Nucleation of superconductivity in a film in a stepped magnetic field

The linearized Ginzburg–Landau operator H = −∂²/∂x² + (−i∂/∂y − A(x))² acts in the continuum strip, with ∂ψ/∂x = 0 at x = 0 and ∂ψ/∂x = 0 at x = 4. The field B = A′ is 0 for 0 < x < 2 and 0.5 for 2 < x < 4, and A(0) = 0. Enclose E, the bottom of the spectrum.

Bounds are rounded outwards (lower ones down, upper ones up), and the least values of G and the parabolas' minima are rounded down. Gaps come from the printed numbers.

Here A = 0 and ½x − 1 in turn. For ψ = e^(iky)f(x), the potential for f is (A − k)², with lowest level E(k).

From above, take f = 1 on 0 < x < 4. It has ∫f′² = 0.
x | ∫f² | ∫Af² | ∫A²f²
0 to 2 | 2 | 0 | 0
2 to 4 | 2 | 1 | 2/3
The best k is ⟨A⟩ ≈ 0.2500, with energy 0 + 0.1667 − 0.0625, so E ≤ 0.105.

At k = 0.2, for any continuous F, expanding ∫(f′ + Ff)² ≥ 0 bounds E(k) by the least of G = F′ − F² + (A − 0.2)².
x | F | G | least
0 to 0.25 | 0.04x | 0.08 − 0.0016x² | 0.079
0.25 to 0.5 | 0.04x | 0.08 − 0.0016x² | 0.079
0.5 to 0.75 | 0.04x | 0.08 − 0.0016x² | 0.079
0.75 to 1 | 0.04x | 0.08 − 0.0016x² | 0.078
1 to 1.25 | 0.04x | 0.08 − 0.0016x² | 0.077
1.25 to 1.5 | 0.04x | 0.08 − 0.0016x² | 0.076
1.5 to 1.75 | 0.04x | 0.08 − 0.0016x² | 0.075
1.75 to 2 | 0.04x | 0.08 − 0.0016x² | 0.073
2 to 2.25 | −0.08 + 0.08x | 1.5136 − 1.1872x + 0.2436x² | 0.075
2.25 to 2.5 | −0.08 + 0.08x | 1.5136 − 1.1872x + 0.2436x² | 0.067
2.5 to 2.75 | −0.08 + 0.08x | 1.5136 − 1.1872x + 0.2436x² | 0.068
2.75 to 3 | −0.08 + 0.08x | 1.5136 − 1.1872x + 0.2436x² | 0.091
3 to 3.25 | 0.16 | 1.4144 − 1.2x + 0.25x² | 0.064
3.25 to 3.5 | 0.42 − 0.08x | 1.1836 − 1.1328x + 0.2436x² | 0.075
3.5 to 3.75 | 0.84 − 0.2x | 0.5344 − 0.864x + 0.21x² | 0.082
3.75 to 4 | 1.44 − 0.36x | −0.9936 − 0.1632x + 0.1204x² | 0.087
The boundary terms have the right sign, as F(0) = 0 ≥ 0 and F(4) = 0 ≤ 0, so E(0.2) ≥ 0.064, against an uncertified estimate of 0.091.

A ranges from 0 to 1, and beyond those k the potential only rises. In between, E(k) − k² is a minimum of functions linear in k, so it's concave and lies above its chords. Fine step potentials bound E(k) at each node:
k | E(k) ≥ | parabola below E back to the last node (rounded) | its minimum
0 | 0.107 | – | –
0.16 | 0.090 | k² − 0.2663k + 0.1070 | 0.089 at 0.13
0.3 | 0.102 | k² − 0.3743k + 0.1243 | 0.089 at 0.19
1 | 0.455 | k² − 0.7957k + 0.2507 | 0.092 at 0.40
The weakest stretch, 0.16 to 0.3, gives E ≥ 0.089.

Finite elements at k = 0.157 give E ≤ 0.090244. Adding nodes where the bound is weakest, with each E(k) bounded to five places:
nodes | weakest k | lower | gap/max abs(B) | seconds
2 | 0.33 | 0.001 | 0.18 | 0.07
4 | 0.13 | 0.08954 | 0.0014 | 0.1
7 | 0.16 | 0.090227 | 3.4e-5 | 0.2
With 7 nodes, the parabolas stay above the unrounded upper bound outside [0.13, 0.19], so any minimizing k lies there.

At k = 0.157, ⟨x⟩ ≈ 1.65, ⟨(A − k)²⟩ ≈ 0.0722 and E″ ≈ 1.3, and the regions hold 0.6355 and 0.3645 of the state (uncertified).